A spin glass with local fields on the NbO net, repeating every 24 sites

The infinite NbO net consists of the integer points (x, y, z) with one or two odd coordinates, with metric R² = x² + y² + z². Spins σ = ±1 have H = −Σ J σσ′ − Σ η σ, with bonds on the pairs at R² = 1. The couplings have periods (2,2,2), (2,−2,2) and (−2,2,2). A cell's sites are a (1,0,0), b (0,1,0), c (2,−1,1), d (0,0,1), e (1,0,1), f (0,1,1), g (2,1,1), h (−1,2,1), i (1,2,1), j (1,−1,2), k (1,0,2), l (3,0,2), m (−1,1,2), n (0,1,2), o (1,1,2), p (2,1,2), q (1,2,2), r (0,3,2), s (0,0,3), t (2,0,3), u (2,1,3), v (0,2,3), w (1,2,3), x (1,1,4). Two letters name a bond, which may cross into the next cell. Unless listed, J = 1 and η = 0.

Sample 1: J = −1 on ah, bj, bx, cv, du, rx; η = −1 on s; η = 1 on l, u; η = −2 on b, c; η = 2 on e, h, r, w, x.
Sample 2: J = −1 on ae, bf, cn, fn, gp, gr, hk, lw, mn, no, qw, tu, vw; η = −1 on k, t; η = 1 on d, g, q; η = −2 on b, c, u; η = 2 on f, i, l.
Sample 3: J = −1 on ek, hk, hs, is, jk, jq; η = −1 on k; η = −2 on a; η = 2 on j.
Sample 4: J = −1 on hs, jk, jq, lw, mp; η = −1 on r; η = 1 on c, l, v, x; η = −2 on t; η = 2 on d, u.

Bound each sample's ground-state energy per cell, E₀, over all configurations of the infinite lattice.

Per cell, E = −S + 2W, where S is the sum of the strengths |J| and |η|, and W is that sum over the broken (positive) terms. A loop with a negative product of J, or a path [a…b] with a negative product of J and its two end fields, must break one of these terms. If such loops and paths are weighted so that those through each term add to at most its strength, their total weight is at most W. Those tried here repeat no letter, paths have at most 6 terms, and loops must close in the infinite lattice.

Sample 1 has S = 65. Its shortest candidates have 3 terms ([hs], [rx]), and the best weights give W ≥ 2. Breaking hs, rx in every cell would pay for these, but gives [edu] no break. Allowing up to 4, 5 terms (12, 44 candidates) gives 5, 7.
The certificate puts weight 1 on [rx], [csh], [edu], [hax], [rgs], [bfdw], [cnml]. So E₀ ≥ −65 + 2·7 = −51.
Setting σ = −1 only on b, c breaks ah, bf, cn, cs, du, rx, s (a single letter is a field), so W = 7 and E₀ = −51. The shortest loops and paths proved 29% of W.

Sample 2 has S = 65. Its shortest candidates have 3 terms ([du], [ft], [it], [tu]), and the best weights give W ≥ 2. Breaking du, t in every cell would pay for these, but gives [bjq] no break. Allowing up to 4, 5, 6, 8 terms (21, 70, 201, 265 candidates) gives 7, 17/2, 59/5, 12.
The certificate puts weight 1 on [fdu], [lmpu], ahturx; 1/2 on [ft], [it], [bxl], [csg], [cnf], [cvg], [dwq], [kjq], [bjqi], [bcsi], [cvwl], [dwli], bftilx, ekopgv, gpoqis, [bfnok], aekjbcnm, aevwqonm. So E₀ ≥ −65 + 2·12 = −41.
Setting σ = −1 only on a, b, c, j, k, m, o, p, r, u, w, x breaks ah, cs, cv, du, dw, ek, fn, jq, lm, lx, oq, t, so W = 12 and E₀ = −41. The shortest loops and paths proved 17% of W. A ground state can break terms with spare strength only at zero density, and here these are de, gr, hk, hs, jr.

Sample 3 has S = 53. Its shortest candidates have 4 terms ([aek], [ahk]), and the best weights give W ≥ 1. Breaking k in every cell would pay for these, but gives [ahkj] no break. Allowing up to 5, 6 terms (6, 20 candidates) gives 2, 6.
The certificate puts weight 1 on [aek], [axrj], ahsgpm, bfdwqj, cnmlis, hkoput. So E₀ ≥ −53 + 2·6 = −41.
Setting σ = +1 only on j, s breaks bj, cs, ek, gs, hk, jr, so W = 6 and E₀ = −41. The shortest loops and paths proved 17% of W. Strength is spare on bc, bx, cv, de, du, ev, fn, ft, gr, gv, iq, it, jk, lw, lx, no, oq, ru, vw, j.

Sample 4 has S = 59. Its shortest candidates have 3 terms ([ru], [rx], [tu]), and the best weights give W ≥ 2. Breaking tu, r in every cell would pay for these, but gives [dft] no break. Allowing up to 4, 5, 6 terms (11, 30, 98 candidates) gives 4, 5, 8.
The certificate puts weight 1 on [rx], [tu], [dft], [dwl], aedupm, bcvekj, cnokhs, grjqwv. So E₀ ≥ −59 + 2·8 = −43.
Setting σ = +1 on the whole cell breaks hs, jk, jq, lw, mp, r, t, so W = 8 and E₀ = −43. The shortest loops and paths proved 25% of W. Strength is spare on ah, ax, bf, bx, fn, gp, gs, ht, il, iq, is, it, lm, lx, mn, op, oq, ru, c, u, v.

All this took 1 s, with the cell's loops and paths already listed.